Magnetization steps of spins 1 and 3/2 on a centred wheel with 7 spokes

Sites 1…7 have spin s = 1; site 8 has spin s = 3/2. H = Σ J Sᵢ·Sⱼ over 14 bonds:
J = 3 on 1–2, 1–7, 2–3, 3–4, 4–5, 5–6, 6–7
J = 1 on 1–8, 2–8, 3–8, 4–8, 5–8, 6–8, 7–8
Bound the lowest energy E(S) of each total spin. With M the total Sᶻ, which M are provably the ground state's in H − hM?

Bounds on E(S) are rounded outwards (lower ones down, upper ones up), and the largest ε is rounded up. Gaps, steps and percentages come from the printed numbers.

The polarized state has E(17/2) = 7×3 + 7×1.5 = 31.5. A magnon Σ uᵢS⁻ᵢ lowers this by ε if εuᵢ = Σⱼ J sⱼ(uᵢ − uⱼ). Here Σⱼ J sⱼ is 7.5 on {1…7} and 7 on {8}, which leads to ε(ε − 17/2)(ε³ − (51/2)ε² + (783/4)ε − 3429/8)² = 0. The largest ε is the top root of ε³ − (51/2)ε² + (783/4)ε − 3429/8, just under 12.9059 (2-fold). With each spin split into 2s spins 1/2, magnons are bosons whose hard cores and SᶻSᶻ repulsion (J > 0) only raise the energy, so E(17/2 − k) ≥ 31.5 − 12.9059k, and ε is the saturation field.

For S = 5/2, split H − 5.25M into solvable pieces, whose minima add up to a lower bound. S(A) sums the spins on the sites A, and a ⊗ b → c gives the sizes of two spins and of their sum. M′ is a piece's own M:
  1.875 S₁·S₂ − 1.875M′ is least at 1 ⊗ 1 → 0: 1.875×(−2) − 1.875×0 = −3.75; likewise S₁·S₇, S₂·S₃, S₃·S₄, S₄·S₅, S₅·S₆ and S₆·S₇
  0.3125 S₁·S(2,7) is least at 1 ⊗ 2 → 1: 0.3125×(−3) = −0.9375; likewise S₂·S(1,3), S₃·S(2,4), S₄·S(3,5), S₅·S(4,6), S₆·S(5,7) and S₇·S(1,6)
  0.25 S(1,2,8)² − 0.75M′ is least at spin 1/2: 0.25×0.75 − 0.75×(1/2) = −0.1875; likewise S(1,7,8)², S(2,3,8)², S(3,4,8)², S(4,5,8)², S(5,6,8)² and S(6,7,8)²
Bonds in several pieces get their full J: 1.875 + 0.5 + 2×0.3125 = 3 on 1–2; 2×0.5 = 1 on 1–8 (and bonds equivalent by symmetry). The pieces' fields total 2×1.875 + 2×0.75 = 5.25 on 1…7; 7×0.75 = 5.25 on 8. Subtract the squares' s(s+1) terms, 13.5625. The sum is −7×3.75 − 7×0.9375 − 7×0.1875 − 13.5625 = −47.6875, so at M = S, E(S) ≥ −47.6875 + 5.25S.

A moment bound minimizes ⟨H⟩ requiring only ⟨O†O⟩ ≥ 0 for spin polynomials O of a given degree (at degree 3, scalars and vectors on connected sites), and that S² acts as S(S+1) in the moments used. From degree 2 it also uses two facts about a sector's lowest state: ⟨[H, Sᵢ·Sⱼ×Sₖ]⟩ = 0, and ⟨[O, [H, O]]⟩ ≥ 0 for O = Σ c Sᵢ·Sⱼ. At S = 5/2 the sizes are 4 (<0.1 s), 44 (<0.1 s) and 213 (0.3 s) moments. Certified bounds on E(S), with the pieces retuned for each S:
S | multiplets | magnons ≥ | pieces ≥ | degree 1 ≥ | degree 2 ≥ | degree 3 ≥ | trial ≤
15/2 | 7 | 18.594 | 18.000 | 3.670 | 17.616 | 18.568 | 18.595
13/2 | 28 | 5.688 | 4.500 | −7.329 | 5.425 | 6.290 | 6.760
11/2 | 77 | −7.218 | −9.000 | −16.698 | −5.057 | −4.151 | −3.435
9/2 | 160 | −20.124 | −20.125 | −24.436 | −13.784 | −12.918 | −12.085
7/2 | 259 | −33.030 | −28.000 | −30.542 | −20.744 | −20.040 | −19.173
5/2 | 329 | −45.936 | −34.563 | −35.013 | −25.807 | −25.375 | −24.646
3/2 | 316 | −58.842 | −38.500 | −37.841 | −28.925 | −28.762 | −28.716
1/2 | 196 | −71.748 | −38.500 | −38.981 | −29.789 | −29.384 | −28.646
At S = 1/2 the degree 3 minimization didn't converge, so that bound holds but may be needlessly low.

Relative to the spectrum's width, about 31.5 + 28.716 = 60.216, the worst gaps to the trial energies are 72% for magnons (at S = 1/2), 16% for pieces (at S = 5/2), 25% for degree 1 (at S = 15/2), 2.8% for degree 2 (at S = 9/2) and 1.4% for degree 3 (at S = 7/2).

M = S is lowest wherever its trial energy − hS is below the lower bound − hS′ of every other spin S′. That proves these steps below saturation:
  M = 3/2 between h = −28.716 + 29.384 = 0.668 and −25.375 + 28.716 = 3.341
  M = 5/2 between h = −24.646 + 28.762 = 4.116 and −20.04 + 24.646 = 4.606
  M = 7/2 between h = −19.173 + 25.375 = 6.202 and −12.918 + 19.173 = 6.255
  M = 11/2 between h = −3.435 + 12.918 = 9.483 and 6.29 + 3.435 = 9.725
  M = 13/2 between h = 6.76 + 4.151 = 10.911 and 18.594 − 6.76 = 11.834
  M = 15/2 between h = 18.595 − 6.29 = 12.305 and 31.5 − 18.595 = 12.905
The widest of these, at 3/17 of the full M, spans 21% of the saturation field. The table leaves M = 1/2 and 9/2 undecided.